Three lower bounds compared for a quadratic-plus-quartic potential in three dimensions

(a) A particle in three dimensions has H = −∇² + V with V = r⁴ + 4r² (ħ²/2m = 1). E₀ is its lowest energy. Bound E₀ by a solvable potential, by a factorization and by Temple's inequality.
(b) E₀ is its lowest energy with angular momentum ℓ = 3. The rest is as in (a).

Bounds are rounded outwards (lower ones down, upper ones up), and energy variances are rounded up. Gaps, percentages and ratios of misses come from the rounded numbers as printed.

(a) The ground state has no node, so work among radial states. Here ∇²ψ = ψ″ + 2ψ′/r, with weight r².

The harmonic potential V₀ = 49r²/9 has levels eₙ = (7/3)(4n + 3). Since
  V − V₀ + 169/324 = r⁴ − 13r²/9 + 169/324 = (r² − 13/18)² ≥ 0
min–max gives E₀ ≥ 7 − 169/324 = 2099/324.

For real W(r), integrating ‖ψ′ + Wψ‖² by parts gives H = A†A + U, with A = d/dr + W and U = V + div W − W², where div W = W′ + 2W/r (it is enough to treat ψ that vanish near r = 0). As A†A ≥ 0, E₀ ≥ inf U, and a number lies under U if the difference can be written with no negative term. With W = kr² + br + a, U = (1 − k²)r⁴ − 2bkr³ + (−2ak − b² + 4)r² + (4k − 2ab)r + 3b − a² + 2a/r, and inf U is largest near a = 0.0699, b = 1.96 and k = 0.406. For W = 2r²/5 + 49r/25 + 9/125,
  div W = 8r/5 + 147/25 + 18/(125r) and W² = 4r⁴/25 + 196r³/125 + 2437r²/625 + 882r/3125 + 81/15625
  U = 21r⁴/25 − 196r³/125 + 63r²/625 + 4118r/3125 + 91794/15625 + 18/(125r)
  r(U − 1339/200) = 21r⁵/25 − 196r⁴/125 + 63r³/625 + 4118r²/3125 − 102523r/125000 + 18/125 = (r − 2/5)²[(21/25)r(r − 1)² + (98/125)(r − 71/70)² + 20777/600000] + (11767/600000)(r − 142/205)² ≥ 0
so E₀ ≥ 1339/200 = 6.695.

Let E₁ be the next level in this sector. The harmonic potential V₀ = 25r²/4 has levels eₙ = (5/2)(4n + 3). Since
  V − V₀ + 4/3 = r⁴ − 9r²/4 + 4/3 = (r² − 9/8)² + 13/192 ≥ 0
min–max gives E₁ ≥ 35/2 − 4/3 = 97/6. If E₁ ≥ ρ, then (H − E₀)(H − ρ) ≥ 0, so a state of mean energy η < ρ and variance σ² gives Temple's bounds η − σ²/(ρ − η) ≤ E₀ ≤ η.

For ψ = φ = e^(−5r²/4), (H − 15/2)ψ = (r⁴ − 9r²/4)φ. Averaging over the normalized φ², ⟨rⁿ⁺²⟩/⟨rⁿ⟩ = (n + 3)/5, so ⟨r²⟩ = 3/5, ⟨r⁴⟩ = 3/5, ⟨r⁶⟩ = 21/25 and ⟨r⁸⟩ = 189/125. Then
  (ψ, (H − 15/2)ψ) = ⟨r⁴ − 9r²/4⟩ = 3/5 − 27/20 = −3/4
  ‖(H − 15/2)ψ‖² = ⟨r⁸ − 9r⁶/2 + 81r⁴/16⟩ = 189/125 − 189/50 + 243/80 = 1539/2000
so η = 15/2 − 3/4 = 27/4 and σ² = 1539/2000 − (3/4)² = 207/1000. Thus E₀ ≥ 27/4 − (207/1000)/(97/6 − 27/4) > 6.7280.

So 6.7280 ≤ E₀ ≤ 6.7500, a gap of 0.33% of the zero-point energy. Numerically (uncertified) E₀ ≈ 6.73958. On the same scale the lower bounds 6.4783, 6.6950 and 6.7280 miss it by 3.9%, 0.66% and 0.17%, and the upper by 0.15%. Here Temple's inequality comes 0.04458/0.01158 ≈ 3.8 times closer than the factorization.

(b) Writing ψ = r³Yf(r), with Y a spherical harmonic, makes f a radial function in 9 dimensions, with ∇²f = f″ + 8f′/r and weight r⁸.

The harmonic potential V₀ = 64r²/9 has levels eₙ = (8/3)(4n + 9). Since
  V − V₀ + 196/81 = r⁴ − 28r²/9 + 196/81 = (r² − 14/9)² ≥ 0
min–max gives E₀ ≥ 24 − 196/81 = 1748/81.

For real W(r), integrating ‖f′ + Wf‖² by parts gives H = A†A + U, with A = d/dr + W and U = V + div W − W², where div W = W′ + 8W/r (it is enough to treat f that vanish near r = 0). With W = br² + ar, U = (1 − b²)r⁴ − 2abr³ + (4 − a²)r² + 10br + 9a, and inf U is largest near a = 2.43 and b = 0.244. For W = r²/4 + 49r/20,
  div W = 5r/2 + 441/20 and W² = r⁴/16 + 49r³/40 + 2401r²/400
  U = 15r⁴/16 − 49r³/40 − 801r²/400 + 5r/2 + 441/20
  U − 1093/50 = (r − 7/5)²(15r²/16 + 7r/5 + 79/1300) + (1/52)(r − 48/25)² ≥ 0
so E₀ ≥ 1093/50 = 21.86.

The harmonic potential V₀ = 9r² has levels eₙ = 3(4n + 9). Since
  V − V₀ + 25/4 = r⁴ − 5r² + 25/4 = (r² − 5/2)² ≥ 0
min–max gives E₁ ≥ 39 − 25/4 = 131/4.

For f = φ = e^(−11r²/8), (H − 99/4)f = (r⁴ − 57r²/16)φ. Averaging over the normalized φ², ⟨rⁿ⁺²⟩/⟨rⁿ⟩ = 2(n + 9)/11, so ⟨r²⟩ = 18/11, ⟨r⁴⟩ = 36/11, ⟨r⁶⟩ = 936/121 and ⟨r⁸⟩ = 28080/1331. Then
  (f, (H − 99/4)f) = ⟨r⁴ − 57r²/16⟩ = 36/11 − 513/88 = −225/88
  ‖(H − 99/4)f‖² = ⟨r⁸ − 57r⁶/8 + 3249r⁴/256⟩ = 28080/1331 − 6669/121 + 29241/704 = 640305/85184
so η = 99/4 − 225/88 = 1953/88 and σ² = 640305/85184 − (225/88)² < 0.98. Thus E₀ ≥ 1953/88 − 0.98/(131/4 − 1953/88) > 22.100.

So 22.100 ≤ E₀ ≤ 22.194, a gap of 0.42% of the height above the bottom of the well. Numerically (uncertified) E₀ ≈ 22.1548. On the same scale the lower bounds 21.580, 21.860 and 22.100 miss it by 2.6%, 1.3% and 0.25%, and the upper by 0.18%. Here Temple's inequality comes 0.2948/0.0548 ≈ 5.4 times closer than the factorization.